The one-dimensional exponential model of [H–Li–H]⁺

Four electrons on a continuous line repel by w(r) = exp(−r/3), in atomic units. Fixed nuclei of charges 1, 3 and 1 at x = −2, 0.5 and 2 attract each with v(x) = −exp(−|x + 2|/3) − 3 exp(−|x − 0.5|/3) − exp(−|x − 2|/3). E is the lowest triplet, and E′ the second triplet. Nuclear repulsion is not included.

Bounds, including those on v, orbital energies and Onsager's cost, are rounded outwards (lower ones down, upper ones up). Gaps and the percentage recovered come from the printed numbers.

Cutting the line at ±15 with Neumann conditions can only lower E, and v ≥ −0.041 outside. With one, two, three or four electrons out there, their repulsion dropped and the rest bounded as below, the energy is at least −7.383 − 0.041 = −7.424, −5.931 − 2 × 0.041 = −6.013, −3.339 − 3 × 0.041 = −3.462 or −4 × 0.041 = −0.164. So a lower bound for |x| < 15 holds on the whole line, up to −7.424.

At the nuclei, v(−2) = −1 − 3 exp(−5/6) − exp(−4/3) = −2.567, v(0.5) = −exp(−5/6) − 3 − exp(−0.5) = −4.041 and v(2) = −exp(−4/3) − 3 exp(−0.5) − 1 = −3.083. Inside the cuts, orbitals 1 to 5 have energies of at least −3.339, −2.549, −2.052, −1.545, −1.154. Dropping w gives E ≥ −2 × 3.339 − 2.549 − 2.052 = −11.279.

Onsager: w is positive definite, so the four electrons with countercharges 1, 1.5 and 1 at −2, 0.5 and 2 have energy ≥ 0, self-terms included. In place of their repulsion, v becomes −1.5 exp(−|x − 0.5|/3), at a cost of ½(4 + 1² + 1.5² + 1²)w(0) + 1.5w(1.5) + 1.5w(2.5) + w(4) ≤ 5.951. The new levels inside the cuts give E ≥ −2 × 1.052 − 0.569 − 0.333 − 5.951 = −8.957, recovering 73% of w's effect (about 3.16).

A preliminary trial state gives E ≤ −8.12. Bazley's inequality w ≥ P[P(w + c)⁻¹P]⁻¹P − c holds for any projection P and shift c > 0. If P keeps the orbital products with energy under the cutoff −8.12 + 6c, all others stay at or above −8.12, and a finite matrix gives the bound. Projected singly, the pairs in the orbitals (1,1,2,3), even or odd under exchange, would trade means for harmonic means:
pair | number | ⟨w⟩ | 1/⟨1/(w + 0.1)⟩ − 0.1
(1,1) even | 1 | 0.764 | 0.731
(1,2) odd | 1.5 | 0.627 − 0.082 ≈ 0.545 | 0.511
(1,2) even | 0.5 | 0.627 + 0.082 ≈ 0.709 | 0.663
(1,3) odd | 1.5 | 0.532 − 0.028 ≈ 0.504 | 0.466
(1,3) even | 0.5 | 0.532 + 0.028 ≈ 0.560 | 0.483
(2,3) odd | 1 | 0.532 − 0.129 ≈ 0.403 | 0.340
First order is about −11.279 + 0.764 + 1.5 × 0.545 + 0.5 × 0.709 + 1.5 × 0.504 + 0.5 × 0.560 + 0.403 ≈ −7.904. The cutoff −7.52 keeps 172 triplets and gives −8.128. The best trial state's main configurations in the first eight orbitals have these uncertified weights.
orbitals | energy | in that matrix's lowest state | in the best trial state
(1,1,2,3) | −2 × 3.339 − 2.549 − 2.052 = −11.279 | 0.7481 | 0.7457
(1,1,2,5) | −2 × 3.339 − 2.549 − 1.154 = −10.381 | 0.1111 | 0.1118
(1,1,3,4) | −2 × 3.339 − 2.052 − 1.545 = −10.275 | 0.1102 | 0.1110
(1,1,2,4) | −2 × 3.339 − 2.549 − 1.545 = −10.772 | 0.0088 | 0.0088
(1,1,4,5) | −2 × 3.339 − 1.545 − 1.154 = −9.377 | 0.0084 | 0.0086
(1,2,3,3) | −3.339 − 2.549 − 2 × 2.052 = −9.992 | 0.0036 | 0.0038
(1,2,3,5) | −3.339 − 2.549 − 2.052 − 1.154 = −9.094 | 0.0018 | 0.0020
all others | – | 0.0080 | 0.0083

Rayleigh–Ritz with walls at ±15 gives upper bounds, and gaps are relative to w's effect, 3.16.
c | cutoff | Neumann states | lower | upper | gap | time
0.1 | −7.52 | 172 | −8.1280 | −8.1216 | 0.20% | 0.10 s
0.3 | −6.32 | 556 | −8.1249 | −8.1220 | 0.092% | 0.26 s
0.5 | −5.12 | 1522 | −8.1238 | −8.1222 | 0.051% | 1.4 s
So −8.1238 ≤ E ≤ −8.1222. The trial state has ⟨Σw⟩ ≈ 2.90 and largest natural occupations 1.994, 1.000, 0.997, 0.006, with 1.08, 1.69 and 1.23 electrons nearest to x = −2, 0.5 and 2.

The same method encloses the other state.
state | bound without w (inside the cuts) | main orbitals and weight | lower | upper | minus E
second triplet | −10.772 | (1,1,2,4), 58% | −7.7750 | −7.7721 | [0.3472, 0.3517]

Moving the three nuclei gives:
spacings | nuclear repulsion | that plus E | E′ − E
1.5, 0.5 | 3w(0.5) + 3w(1.5) + w(2) = 4.8725 | [−3.9509, −3.9475] | [0.3019, 0.3089]
2, 1 | 3w(1) + 3w(2) + w(3) = 4.0577 | [−4.4267, −4.4236] | [0.3213, 0.3275]
2.5, 1.5 | 3w(1.5) + 3w(2.5) + w(4) = 3.38698 | [−4.7369, −4.7352] | [0.3472, 0.3517]
3, 2 | 3w(2) + 3w(3) + w(5) = 2.8328 | [−4.9343, −4.9316] | [0.3574, 0.3641]
4, 3 | 3w(3) + 3w(4) + w(7) = 1.9914 | [−5.1188, −5.1151] | [0.3290, 0.3375]
The total falls at each step outwards.